Ising model on the rhombohedral lattice of chains, with J₁, J₂, J₃, J₄ and h

The infinite rhombohedral lattice of chains consists of the integer points (x, y, z) with x − y ≡ z mod 3, with metric R² = 10x² + 10xy + 10y² + z². Each site has a spin σ = ±1, and H = Σ J σᵢσⱼ − Σ h σᵢ, counting each pair once, with couplings labelled by symmetry class.

class | R² | example | pairs per site
1 | 9 | (0,0,0) to (0,0,3) | 1
2 | 11 | (0,0,0) to (1,0,1) | 3
3 | 14 | (0,0,0) to (0,1,2) | 3
4 | 26 | (0,0,0) to (1,0,4) | 3

Bound the ground-state energy per site, E₀, for (J₁, J₂, J₃, J₄, h) = (5, 5, 2, 5, 17), (3, −2, 1, 1, 10), (4, 3, 2, 1, 9) and (−3, 2, 2, −2, 2).

With spatial averages M = ⟨σ⟩ and C = ⟨σᵢσⱼ⟩, the energy per site is E = J₁C₁ + 3J₂C₂ + 3J₃C₃ + 3J₄C₄ − hM. An inequality that holds in every state of a small cluster can be averaged over all the cluster's symmetry images. That makes it a linear constraint on these moments in any configuration, periodic or not. Below, a, b, c, … are the values on a cluster's sites, in order, and brackets give the classes of their pairs. Each step adds a constraint that the last optimum violates, and minimizes E again. The steps were picked from a wider search, with the final certificate known.

For (5, 5, 2, 5, 17), E = −17M + 5C₁ + 15C₂ + 6C₃ + 15C₄. Term by term, E ≥ −58 at the moments (M, C₁, C₂, C₃, C₄) = (1, −1, −1, −1, −1).
On the pair a (0,0,0), b (1,0,4) [in class 4], L₁ = ⟨(1−a)(1−b)⟩ = 1 − 2M + C₄ ≥ 0. It was −2 at the last optimum; now linear programming gives E ≥ −41 at (0, −1, −1, −1, −1).
On the triangle a (0,0,0), b (1,0,1), c (0,1,2) [ab, bc in class 2; ac in 3], ⟨(a+b+c)²⟩ = 3 + 4C₂ + 2C₃ ≥ 1, as the sum is odd, so L₂ = 1 + 2C₂ + C₃ ≥ 0. It was −2; now E ≥ −29 at (0, −1, −1, 1, −1).
On (0,0,−3), (0,0,0), (1,0,1) [ab in 1; bc in 2; ac in 4], (a+b+c)² ≥ 1 gives L₃ = 1 + C₁ + C₂ + C₄ ≥ 0. It was −2; now E ≥ −21 at (0, 0, 0, −1, −1).
On (1,0,−2), (0,0,0), (0,1,2) [ab, bc in 3; ac in 4], (a+b+c)² ≥ 1 gives L₄ = 1 + 2C₃ + C₄ ≥ 0. It was −2; now E ≥ −20 at (0, 1/2, −1/2, 0, −1).
The certificate is E + 20 = (17/2)L₁ + 5L₂ + 5L₃ + (1/2)L₄ + (1 + C₄), in which no term is negative. From above, a search of periodic cells suggests σ = −1 only where z ≡ 0, 1, 3, 6 mod 8 (8-site cell). Per cell 2 of 8, 18 of 24, 12 of 24 and 24 of 24 pairs are antiparallel, which matches the optimum, so E₀ = −20.
Relative to the ordering energy (a uniformly random configuration’s energy minus this one’s), 20, the gap went 190%, 105%, 45%, 5.0%, 0, and dropping one constraint reopens it to 85% (L₁), 40% (L₂), 45% (L₃) or 5.0% (L₄). For general couplings the multipliers are h/2 on L₁, (3J₂ − J₁)/2 on L₂, J₁ on L₃, (J₁ − 3J₂ + 6J₃)/4 on L₄ and (3J₂ + 12J₄ − 5J₁ − 6J₃ − 2h)/4 on (1 + C₄). Varying h alone, the proof holds for 0 ≤ h ≤ 19.

For (3, −2, 1, 1, 10), E = −10M + 3C₁ − 6C₂ + 3C₃ + 3C₄. With L₁ to L₄, E ≥ −19 at (1, −1, 1, −1, 1).
On (0,0,0), (0,0,3) [in class 1], L₅ = ⟨(1−a)(1−b)⟩ = 1 − 2M + C₁ ≥ 0. It was −2; now E ≥ −13 at (1, 1, 1, −1, 1).
On the sites of L₂, (a−b+c)² ≥ 1 gives L₆ = 1 − 2C₂ + C₃ ≥ 0. It was −2; now E ≥ −9 at (0, −1, 1, 1, −1).
On (0,0,0), (1,0,1), (0,0,3) [ac in 1; ab in 2; bc in 3], (a−b+c)² ≥ 1 gives L₇ = 1 + C₁ − C₂ − C₃ ≥ 0. It was −2; now E ≥ −61/7 at (1/7, −5/7, 3/7, −1/7, −5/7).
The certificate is E + 61/7 = (18/7)L₁ + (3/7)L₃ + (17/7)L₅ + (22/7)L₆ + (1/7)L₇. Take σ = −1 only where z ≡ 0, 1, 2 mod 7 (7-site cell). Per cell 6 of 7, 6 of 21, 12 of 21 and 18 of 21 pairs are antiparallel, which matches the optimum, so E₀ = −61/7.
Relative to the ordering energy, 61/7, the gap went 118%, 49%, 3.3%, 0, and dropping one constraint reopens it to 49% (L₁), 49% (L₅), 49% (L₆) or 3.3% (L₇). Dropping just L₃ costs nothing. The simpler choice of σ = −1 only where z ≡ 0, 1 mod 6 (6-site cell) has moments (1/3, −1/3, 1/3, −1/3, −1/3), so the certificate's nonzero terms are L₃ = 2/3 and L₇ = 2/3, and it lies (3/7)·(2/3) + (1/7)·(2/3) = 8/21 above the lower bound.

For (4, 3, 2, 1, 9), E = −9M + 4C₁ + 9C₂ + 6C₃ + 3C₄. With L₁ to L₇, E ≥ −31/3 at (1/3, −1/3, −1/3, −1/3, −1/3).
On the tetrahedron a (0,0,0), b (1,0,1), c (0,1,2), d (0,0,3) [ad in 1; ab, bc, cd in 2; ac, bd in 3], ⟨(a+b+c+d−1)²⟩ = 5 − 8M + 2C₁ + 6C₂ + 4C₃ ≥ 1, so L₈ = 2 − 4M + C₁ + 3C₂ + 2C₃ ≥ 0. It was −4/3; now E ≥ −53/7 at (1/7, 1/7, −3/7, −1/7, −5/7).
On the tetrahedron a (0,1,−1), b (0,0,0), c (1,0,1), d (0,0,3) [bd in 1; ab, bc in 2; ac, cd in 3; ad in 4], ⟨(a+b+c+d−1)²⟩ = 5 − 8M + 2C₁ + 4C₂ + 4C₃ + 2C₄ ≥ 1, so L₉ = 2 − 4M + C₁ + 2C₂ + 2C₃ + C₄ ≥ 0. It was −2/7; now E ≥ −22/3 at (0, −1/3, −1/3, −1/3, −1/3).
On a (0,1,−1), b (0,0,0), c (1,0,1), d (0,1,2), e (0,0,3) [ad, be in 1; ab, bc, cd, de in 2; ac, bd, ce in 3; ae in 4], ⟨(a+b+c+d+e)²⟩ = 5 + 4C₁ + 8C₂ + 6C₃ + 2C₄ ≥ 1, so L₁₀ = 2 + 2C₁ + 4C₂ + 3C₃ + C₄ ≥ 0. It was −4/3; now E ≥ −7 at (1/5, 1/5, −3/5, 1/5, −3/5).
The certificate is E + 7 = (3/2)L₁ + (1/2)L₃ + (3/2)L₈ + L₁₀. Take σ = −1 only where z ≡ 0, 2 mod 5 (5-site cell). Per cell 2 of 5, 12 of 15, 6 of 15 and 12 of 15 pairs are antiparallel, which matches the optimum, so E₀ = −7.
Relative to the ordering energy, 7, the gap went 48%, 8.2%, 4.8%, 0, and dropping one constraint reopens it to 6.6% (L₃), 9.5% (L₈) or 4.8% (L₁₀). Dropping just L₁ costs nothing. For general couplings the multipliers are (36J₂ + 36J₄ − 24J₁ − 12J₃ − h)/10 on L₁, (14J₁ − 6J₂ − 18J₃ − 6J₄ + h)/10 on L₃, (24J₂ + h − 6J₁ − 18J₃ − 6J₄)/10 on L₈, (9J₁ − 21J₂ + 12J₃ − 6J₄ + h)/5 on L₉ and (6J₂ + 3J₃ + 6J₄ − 4J₁ − h)/5 on L₁₀. Varying h alone, the proof holds for 9 ≤ h ≤ 14.

For (−3, 2, 2, −2, 2), E = −2M − 3C₁ + 6C₂ + 6C₃ − 6C₄. With L₁ to L₁₀, E ≥ −31/2 at (1/4, 1, 0, −1, 1).
On (0,0,0), (0,1,2) [in class 3], L₁₁ = ⟨(1−a)(1−b)⟩ = 1 − 2M + C₃ ≥ 0. It was −1/2; now E ≥ −15 at (0, 1, 0, −1, 1).
On the sites of L₃, (b+c−a)² ≥ 1 gives L₁₂ = 1 − C₁ + C₂ − C₄ ≥ 0. It was −1; now E ≥ −12 at (0, 0, 0, −1, 1).
The certificate is E + 12 = (3/2)L₂ + L₁₁ + 3L₁₂ + (7/2)(1 + C₃) + 3(1 − C₄). Take σ = −1 only where z ≡ 0, 1 mod 4 (4-site cell). Per cell 2 of 4, 6 of 12, 12 of 12 and 0 of 12 pairs are antiparallel, which matches the optimum, so E₀ = −12.
Relative to the ordering energy, 12, the gap went 29%, 25%, 0, and dropping one constraint reopens it to 25% (L₁₂). Dropping just L₂ or L₁₁ costs nothing. As C₁ = (1/2)L₂ − L₁₂ − (1/2)(1 + C₃) + (1 − C₄), any configuration within ε of E₀ has −(1/3)ε ≤ C₁ ≤ (1/3)ε.

The searches whose results were kept took 0.8 s.